Consistent marginals for the spin-(½, 1) XYZ chain

Each cell n ∈ ℤ has spins aₙ and bₙ of lengths ½ and 1 (ħ = 1), and

H = Σₙ [−aˣₙbˣₙ − bˣₙaˣₙ₊₁ − 0.5 (aʸₙbʸₙ + bʸₙaʸₙ₊₁) + 0.5 (aᶻₙbᶻₙ + bᶻₙaᶻₙ₊₁)].

Bound the ground-state energy per cell, e, by requiring a cluster's density matrix to look translation invariant.

Gaps and percentages come from the printed, rounded numbers, unless stated otherwise.

On the consecutive sites a₁, b₁, a₂, b₂ (written a₁…b₂), sharing each term equally among its copies gives

K = −(1/2) (aˣ₁bˣ₁ + aˣ₂bˣ₂ + bʸ₁aʸ₂) − bˣ₁aˣ₂ − (1/4) (aʸ₁bʸ₁ + aʸ₂bʸ₂) + (1/4) (aᶻ₁bᶻ₁ + aᶻ₂bᶻ₂) + (1/2) bᶻ₁aᶻ₂,

whose translates add up to H. The sectors of K begin at −1.1730 for even parity of the number of steps down from all spins up and −1.1730 for odd. So e ≥ −1.1730 (bounds are verified and rounded outwards). Averaged over translations, the true state has the same reduced density matrix (marginal) on a₁b₁ and a₂b₂, and minimizing ⟨K⟩ under that condition raises the bound to −1.1305. To see what matters, each row below requires one more operator to have the same mean on all its copies in the cluster. Each was picked for its gain and simplicity, from up to 13 tried at that step.

operator | copies' means in the previous optimal density matrix | e ≥ | part of the full gain so far | lost if only this row is dropped (from unrounded values)
(bˣₙ)² | 0.86, 0.98 | −1.1601 | 30% | 21%
aˣₙbˣₙ | 0.440, 0.362 | −1.1344 | 91% | 48%
aʸₙbʸₙ | 0.168, 0.115 | −1.1314 | 98% | 2%
aᶻₙbᶻₙ | −0.131, −0.109 | −1.1305 | 100% | 2%

The multipliers of these conditions add terms that cancel between translates. Rounded, they give the certificate

K′ = −aˣ₂bˣ₂ − bˣ₁aˣ₂ − 0.2 aʸ₁bʸ₁ − 0.3 aʸ₂bʸ₂ − 0.5 bʸ₁aʸ₂ + 0.2 aᶻ₁bᶻ₁ + 0.3 aᶻ₂bᶻ₂ + 0.5 bᶻ₁aᶻ₂ − 0.3 (bˣ₁)² + 0.3 (bˣ₂)².

The sectors of K′ begin at −1.13222 for even parity and −1.13222 for odd. So e ≥ −1.1323. The last row's −1.1305 uses the multipliers before rounding, in a separate certificate.

Matrix-product states of bond dimension χ give e ≤ −1.12240 (χ = 2), −1.123006 (χ = 4) and −1.123012 (χ = 8 to 32). The best product state found has −1.000000, so the correlation energy is about 0.123012. The table's three lower bounds impose no condition, equal means for the terms of H, and equal marginals. The gap from the third to −1.123012 is given relative to the correlation energy.

best cluster tried of each length | states | no condition | terms of H | marginals | gap | time
b₁a₂b₂ | 18 | −1.152 | −1.152 | −1.152 | 24% | 0.02 s
a₁…b₂ | 36 | −1.1730 | −1.140 | −1.1305 | 6.1% | 0.03 s
a₁…a₃ | 72 | −1.194 | −1.1253 | −1.1243 | 1.0% | 0.04 s
a₁…b₃ | 216 | −1.155 | −1.1249 | −1.12342 | 0.33% | 0.3 s
a₁…a₄ | 432 | −1.168 | −1.12354 | −1.123047 | 0.028% | 3 s

Hence −1.123047 ≤ e ≤ −1.123012. The lower bound comes from the marginals on a₁…a₄, by a separate certificate that is not printed. On a₁…a₄, operators outside H close 93% of the gap left at −1.12354.

uncertified mean | optimum on 4 spins | on 7 | trial state
aˣₙbˣₙ | 0.432 | 0.441 | 0.441
bˣₙaˣₙ₊₁ | 0.434 | 0.441 | 0.441
aʸₙbʸₙ | 0.132 | 0.121 | 0.120
bʸₙaʸₙ₊₁ | 0.132 | 0.121 | 0.120
aᶻₙbᶻₙ | −0.132 | −0.121 | −0.120
bᶻₙaᶻₙ₊₁ | −0.132 | −0.121 | −0.120
(bˣₙ)² | 0.932 | 0.942 | 0.942

The optimum has entropy 1.05 bits on a₁…b₂ but 1.40 on a₁b₁, a drop that no translation-invariant state can have. On a₁…a₄ the drop is 0.067 bits.

With coefficient g on O = aᶻₙbᶻₙ + bᶻₙaᶻₙ₊₁, equal marginals within a₁…b₃ and freshly optimized trial states with χ ≤ 16 give:

g | e ≥ | e ≤ | product state | gap | ⟨O⟩ at the optimum | in the trial state
0.25 | −1.07072 | −1.07051 | −1.00000 | 0.30% | −0.180 | −0.180
0.5 | −1.12342 | −1.123012 | −1.000000 | 0.33% | −0.243 | −0.241
0.75 | −1.1952 | −1.1921 | −1.0000 | 1.6% | −0.348 | −0.317
1 | −1.310 | −1.288 | −1.000 | 7.6% | −0.585 | −0.534
1.5 | −1.6906 | −1.6883 | −1.5000 | 1.2% | −0.864 | −0.874